A sum of squares for the Hubbard model on a star with three arms

The operator cᵢσ removes an electron of spin σ, with nᵢσ = c†ᵢσcᵢσ and nᵢ = nᵢ↑ + nᵢ↓. Summing over both spins, over all sites and over the bonds 1–2, 1–3, 1–4, H = −Σ t(c†ᵢσcⱼσ + h.c.) + Σ U nᵢ↑nᵢ↓. There are N particles. Enclose the lowest eigenvalue E₀ for
  (a) t = 2; U = 3; N = 4
  (b) t = 1 on 1–4 and 3 elsewhere; U = 1; N = 4

Bounds are rounded outwards (lower ones down, upper ones up). Unless stated otherwise, percentages come from the rounded numbers as printed.

(a) The aim is to write the energy as a constant plus squares A†A, whose means cannot be negative. H is unchanged by complex conjugation, ↑ ↔ ↓ and the site permutations (2 3 4) and (2 3). Average the ground state over the group that these generate, and write ≃ between operators that then have equal means. Then H ≃ −24c†₁↑c₂↑ + 3n₁↑n₁↓ + 9n₂↑n₂↓. Take
  A₁ = 7c₁↑ − 6c₂↑ − 5c₃↑ − 6c₄↑ + 4n₁↓c₁↑
    A₁†A₁ = 49n₁↑ + 36n₂↑ + 25n₃↑ + 36n₄↑ + 72n₁↑n₁↓ − (42c†₁↑c₂↑ + 35c†₁↑c₃↑ + 42c†₁↑c₄↑ − 30c†₂↑c₃↑ − 36c†₂↑c₄↑ − 30c†₃↑c₄↑ + 24n₁↓c†₁↑c₂↑ + 20n₁↓c†₁↑c₃↑ + 24n₁↓c†₁↑c₄↑ + h.c.) ≃ 49n₁↑ + 97n₂↑ − 238c†₁↑c₂↑ + 192c†₂↑c₃↑ + 72n₁↑n₁↓ − 136n₁↑c†₁↓c₂↓
  A₂ = 11c†₁↑ + 6c†₂↑ + 5c†₃↑ + 6c†₄↑ − 4n₁↓c†₁↑
    A₂†A₂ = 218 − 121n₁↑ − 72n₁↓ − 36n₂↑ − 25n₃↑ − 36n₄↑ + 72n₁↑n₁↓ − (66c†₁↑c₂↑ + 55c†₁↑c₃↑ + 66c†₁↑c₄↑ + 30c†₂↑c₃↑ + 36c†₂↑c₄↑ + 30c†₃↑c₄↑ − 24n₁↓c†₁↑c₂↑ − 20n₁↓c†₁↑c₃↑ − 24n₁↓c†₁↑c₄↑ + h.c.) ≃ 218 − 193n₁↑ − 97n₂↑ − 374c†₁↑c₂↑ − 192c†₂↑c₃↑ + 72n₁↑n₁↓ + 136n₁↑c†₁↓c₂↓
  A₃ = 8 + 2n₁↑ − 3n₁↓ + 2n₂↑ − n₂↓ − n₃↓ − 8n₄↑ − 7n₄↓ − 4c†₁↑c₄↑ + 4c†₄↑c₁↑ (a G condition, as squares of one-body operators are called)
    A₃†A₃ = 64 + 52n₁↑ − 39n₁↓ + 36n₂↑ − 15n₂↓ − 15n₃↓ − 48n₄↑ − 63n₄↓ − 12n₁↑n₁↓ + 8n₁↑n₂↑ − 4n₁↑n₂↓ − 4n₁↑n₃↓ − 64n₁↑n₄↑ − 28n₁↑n₄↓ − 12n₁↓n₂↑ + 6n₁↓n₂↓ + 6n₁↓n₃↓ + 48n₁↓n₄↑ + 42n₁↓n₄↓ − 4n₂↑n₂↓ − 4n₂↑n₃↓ − 32n₂↑n₄↑ − 28n₂↑n₄↓ + 2n₂↓n₃↓ + 16n₂↓n₄↑ + 14n₂↓n₄↓ + 16n₃↓n₄↑ + 14n₃↓n₄↓ + 112n₄↑n₄↓ − (40c†₁↑c₄↑ + h.c.) ≃ 64 + 13n₁↑ − 105n₂↑ − 80c†₁↑c₂↑ − 12n₁↑n₁↓ − 2n₁↑n₂↑ + 108n₂↑n₂↓ − 2n₂↑n₃↑
  (Σn − 4) ≃ −4 + 2n₁↑ + 6n₂↑, whose mean is 0
Let W = A₁†A₁ + A₂†A₂ + 3A₃†A₃ + 52(Σn − 4), and compare it with the energy term by term:
operator | coefficient in W | in 36H
c†₁↑c₂↑ | −238 − 374 + 3·(−80) = −852 | −864
n₁↑n₁↓ | 72 + 72 + 3·(−12) = 108 | 108
n₂↑n₂↓ | 3·108 = 324 | 324
n₁↑ | 49 − 193 + 3·13 + 52·2 = −1 | 0
n₂↑ | 97 − 97 + 3·(−105) + 52·6 = −3 | 0
c†₂↑c₃↑ | 192 − 192 = 0 | 0
n₁↑c†₁↓c₂↓ | −136 + 136 = 0 | 0
n₁↑n₂↑ | 3·(−2) = −6 | 0
n₂↑n₃↑ | 3·(−2) = −6 | 0
1 | 218 + 3·64 + 52·(−4) = 202 | 0
So 36H ≃ W − 202 + n₁↑ + 3n₂↑ − 12c†₁↑c₂↑ + 6n₁↑n₂↑ + 6n₂↑n₃↑. As ⟨W⟩ ≥ 0 and products of n's have means in [0, 1] and the other terms in [−½, ½], E₀ ≥ (−202 − 6)/36 = −52/9 ≥ −5.7778.

For an upper bound, take the product (unnormalized; a ket lists its sites' occupations 0, ↑, ↓ or 2, and its own creation operators stand in the order of those sites, ↑ before ↓):
  2|2↑0⟩ − 2|20↑⟩ − |↑20⟩ − 2|↑↑↓⟩ − 2|↑↓↑⟩ + |↑02⟩ + 4|↓↑↑⟩ − 2|02↑⟩ + 2|0↑2⟩ on sites 1, 2 and 3, with ⟨c†₁↑c₂↑⟩ = ⟨c†₁↓c₂↓⟩ = ⟨c†₁↑c₃↑⟩ = ⟨c†₁↓c₃↓⟩ = 1/3, ⟨n₁↑n₁↓⟩ = 4/21, ⟨n₂↑n₂↓⟩ = ⟨n₃↑n₃↓⟩ = 5/42
  |↑⟩ on site 4
The blocks are created one after another. Between two of them, hopping has mean 0, and densities are independent. This gives −16·(1/3) = −16/3 from the hopping and 3·(4/21) + 6·(5/42) = 9/7 from the interaction. So ⟨H⟩ = −85/21 ≤ −4.0476.

Hence −5.7778 ≤ E₀ ≤ −4.0476, a gap of 32% of the energy that the trial state gains by hopping (5.333). Numerically (uncertified) E₀ ≈ −5.1610, so the upper bound has 64% of the slack. Of the unrounded lower bound's slack in the ground state, in shares rounded to add up, the squares in turn hold 11%, 11%, 45%, and the leftover terms 33%, on average over the degenerate ground states.

(b) H is unchanged by complex conjugation, ↑ ↔ ↓ and the site permutation (2 3). Average the ground state over the group that these generate, and write ≃ between operators that then have equal means. Then H ≃ −24c†₁↑c₂↑ − 4c†₁↑c₄↑ + n₁↑n₁↓ + 2n₂↑n₂↓ + n₄↑n₄↓. Take
  A₁ = 9c₁↑ − 6c₂↑ − 6c₃↑ − 2c₄↑
    A₁†A₁ = 81n₁↑ + 36n₂↑ + 36n₃↑ + 4n₄↑ − (54c†₁↑c₂↑ + 54c†₁↑c₃↑ + 18c†₁↑c₄↑ − 36c†₂↑c₃↑ − 12c†₂↑c₄↑ − 12c†₃↑c₄↑ + h.c.) ≃ 81n₁↑ + 72n₂↑ + 4n₄↑ − 216c†₁↑c₂↑ − 36c†₁↑c₄↑ + 72c†₂↑c₃↑ + 48c†₂↑c₄↑
  A₂ = 9c†₁↑ + 6c†₂↑ + 6c†₃↑ + 2c†₄↑
    A₂†A₂ = 157 − 81n₁↑ − 36n₂↑ − 36n₃↑ − 4n₄↑ − (54c†₁↑c₂↑ + 54c†₁↑c₃↑ + 18c†₁↑c₄↑ + 36c†₂↑c₃↑ + 12c†₂↑c₄↑ + 12c†₃↑c₄↑ + h.c.) ≃ 157 − 81n₁↑ − 72n₂↑ − 4n₄↑ − 216c†₁↑c₂↑ − 36c†₁↑c₄↑ − 72c†₂↑c₃↑ − 48c†₂↑c₄↑
  A₃ = n₂↑n₂↓
    A₃² = n₂↑n₂↓
Let W = A₁†A₁ + A₂†A₂ + 36A₃²:
operator | in W | in 18H
c†₁↑c₂↑ | −216 − 216 = −432 | −432
c†₁↑c₄↑ | −36 − 36 = −72 | −72
n₁↑n₁↓ | 0 | 18
n₂↑n₂↓ | 36 | 36
n₄↑n₄↓ | 0 | 18
n₁↑ | 81 − 81 = 0 | 0
n₂↑ | 72 − 72 = 0 | 0
c†₂↑c₃↑ | 72 − 72 = 0 | 0
c†₂↑c₄↑ | 48 − 48 = 0 | 0
n₄↑ | 4 − 4 = 0 | 0
1 | 157 | 0
So 18H ≃ W − 157 + 18n₁↑n₁↓ + 18n₄↑n₄↓. Thus E₀ ≥ −157/18 ≥ −8.7223.

For an upper bound, take the product:
  4|2↑0⟩ − 4|20↑⟩ − 3|↑20⟩ − 3|↑↑↓⟩ − 3|↑↓↑⟩ + 3|↑02⟩ + 6|↓↑↑⟩ − 4|02↑⟩ + 4|0↑2⟩ on sites 1, 2 and 3, with ⟨c†₁↑c₂↑⟩ = ⟨c†₁↓c₂↓⟩ = ⟨c†₁↑c₃↑⟩ = ⟨c†₁↓c₃↓⟩ = 6/17, ⟨n₁↑n₁↓⟩ = 4/17, ⟨n₂↑n₂↓⟩ = ⟨n₃↑n₃↓⟩ = 25/136
  |↑⟩ on site 4
This gives −24·(6/17) = −144/17 from the hopping and 4/17 + 2·(25/136) = 41/68 from the interaction. So ⟨H⟩ = −535/68 ≤ −7.8676.

Hence −8.7223 ≤ E₀ ≤ −7.8676, a gap of 10% of the energy that the trial state gains by hopping (8.471). Numerically E₀ ≈ −8.1001, so the lower bound has 73% of the slack. The squares hold 2%, 2%, 54%, and the leftover terms 42%.